Heat-bath dynamics of the 5-state Potts chain

Each site of an infinite chain has one of the colours a, b, c, d, e. A configuration's weight has a factor 2 for each pair of equal neighbours and 1/2 for each a. At rate 1 each site is redrawn given all the others. Bound the generator's gap Δ in equilibrium.

All bounds are rounded outwards (lower ones down, upper ones up). The percentage width comes from the printed bounds, as does the percentage after “at least”, which is rounded down.

Minus the generator is H = Σhᵢ, with projectors hᵢ = 1 − (conditional average over site i). In each context, with a dot for that site, the odds of a:b:c:d:e are
2:1:1:1:1 in a·a
1:2:1:1:1 in a·b b·a
1:1:2:1:1 in a·c c·a
1:1:1:2:1 in a·d d·a
1:1:1:1:2 in a·e e·a
1:8:2:2:2 in b·b
1:4:4:2:2 in b·c c·b
1:4:2:4:2 in b·d d·b
1:4:2:2:4 in b·e e·b
1:2:8:2:2 in c·c
1:2:4:4:2 in c·d d·c
1:2:4:2:4 in c·e e·c
1:2:2:8:2 in d·d
1:2:2:4:4 in d·e e·d
1:2:2:2:8 in e·e

Path coupling gives Δ ≥ κ if a one-site difference between two copies always heals faster, by κ, than it spreads. The difference heals at rate 1, and spreads at the total variation by which it shifts a neighbour's law. When the site beyond is a, b, c, d, e, that is:
difference | either side | worst total
a/b | 1/6, 1/5, 11/78, 11/78, 11/78 | 2/5
a/c | 1/6, 11/78, 1/5, 11/78, 11/78 | 2/5
a/d | 1/6, 11/78, 11/78, 1/5, 11/78 | 2/5
a/e | 1/6, 11/78, 11/78, 11/78, 1/5 | 2/5
b/c | 1/6, 44/195, 44/195, 2/13, 2/13 | 88/195
b/d | 1/6, 44/195, 2/13, 44/195, 2/13 | 88/195
b/e | 1/6, 44/195, 2/13, 2/13, 44/195 | 88/195
c/d | 1/6, 2/13, 44/195, 44/195, 2/13 | 88/195
c/e | 1/6, 2/13, 44/195, 2/13, 44/195 | 88/195
d/e | 1/6, 2/13, 2/13, 44/195, 44/195 | 88/195
So κ = 1 − 88/195 = 107/195.

On 2 free sites (in parentheses) between fixed ones, the nonzero blocks of H are
a(25 fillings, from aa)a: eigenvalues 0, 5/6 (×4), 7/6 (×4), 2 (×16)
a(25 fillings, from aa)b (and 7 more with this spectrum): eigenvalues 0, 0.807, (39 − √39)/39 (×2), 0.876, 1.12, …
b(25 fillings, from aa)b (and 3 more with this spectrum): eigenvalues 0, 0.776, 11/13 (×2), 0.908, 1.09, …
b(25 fillings, from aa)c (and 11 more with this spectrum): eigenvalues 0, 0.803, 0.826, 11/13, 0.908, …

The transfer matrix on a, b, c, d, e is [[2,2,2,2,2], [1,4,2,2,2], [1,2,4,2,2], [1,2,2,4,2], [1,2,2,2,4]]/2. From (x − 1)³(x² − 6x + 3) = 0 its top eigenvalue is 3 + √6, with left vector (1, 2.225, 2.225, 2.225, 2.225) and right (1, 1.112, 1.112, 1.112, 1.112). Unrounded, these give P(a) = 0.092, P(b) = 0.227, P(c) = 0.227, P(d) = 0.227, P(e) = 0.227.

Upper bounds. A test function Σₓe^(ikx)uₓ gives Δ ≤ f/S, its Dirichlet form over its variance, per site. Below, [w] is 1 where the string w occurs and 0 elsewhere. S is the Fourier sum of the covariances at all distances, and both come from unrounded values. The best few distinct bounds from each length of string, with k the best multiple of π/2 or π/3 for each u:
u | mean | covariance at distance 0, 1, … | k | S | f | Δ ≤
[a] | 0.0918 | 0.0833, 0.00842, 0.000850 | 0 | 0.102 | 0.0816 | 0.800
[b] | 0.227 | 0.176, 0.0318, 0.00579 | 0 | 0.253 | 0.164 | 0.649
[a] − [b] | −0.135 | 0.301, 0.0444, 0.00706 | 0 | 0.4063 | 0.2865 | 0.706
[b] − [c] | 0 | 0.454, 0.0833, 0.0153 | 0 | 0.658 | 0.424 | 0.645
[aa] | 0.0168 | 0.0166, 0.00281, 0.000283 | 0 | 0.0228 | 0.0312 | 1.37
[bb] | 0.0833 | 0.0764, 0.0236, 0.00428 | 0 | 0.1341 | 0.1298 | 0.968
Optimizing u on 2, 3, 4 sites (20, 100, 500 parameters, 1 s) gives Δ ≤ 0.645, 0.644, 0.644 at k = 0.

Lower bounds. Let εₘ be the least nonzero level of m consecutive terms with the worst fixed boundary. Terms more than 1 apart commute, so their products are ≥ 0, and ‖h‖ ≤ 1. Squaring the block and adding its translates, as Knabe did, then gives Δ ≥ (mεₘ − 1)/(m − 1). Gosset and Mozgunov's weights j(m + 1 − j) on the terms give (25/18)(ε₃ − 3/10) at m = 3. More flexibly, a semidefinite program makes Σᵢⱼhᵢhⱼ/(m − |i − j|) − γΣhᵢ/m + Y⊗1 − 1⊗Y ≥ 0 on the block, where Y acts on the excited states of m − 1 terms, within each class of strings that they connect. Over all translates Y cancels and only distant products are missing, so H² ≥ γH and Δ ≥ γ.
m | largest matrix | εₘ ≥ | that boundary | Knabe | Gosset–Mozgunov | unknowns in Y | γ | seconds
2 | 25 | 0.7763 | b…b | 0.5526 | 0.5526 | 250 | 0.621 | 0.2
3 | 125 | 0.7108 | b…b | 0.5662 | 0.570 | – | not run | 0.1

What mattered at m = 2. Each version of that inequality is limited by a worst block state (uncertified), whose products at distance 0, 1, … add up to about the best γ, in units of its energy.
version | % of its energy in the leading contexts | products by distance | γ
Y = 0 | b·b: 11, c·c: 11, d·d: 11, e·e: 11, the rest: 56 | 1.000, −0.447 | 0.5526
full | b·c: 5.6, b·d: 5.6, b·e: 5.6, c·b: 5.6, the rest: 77.6 | 1.000, −0.378 | 0.621

So 0.621 ≤ Δ ≤ 0.644, a width of 3.6% of the upper bound. The level ε₃ exceeds Δ by at least 10%.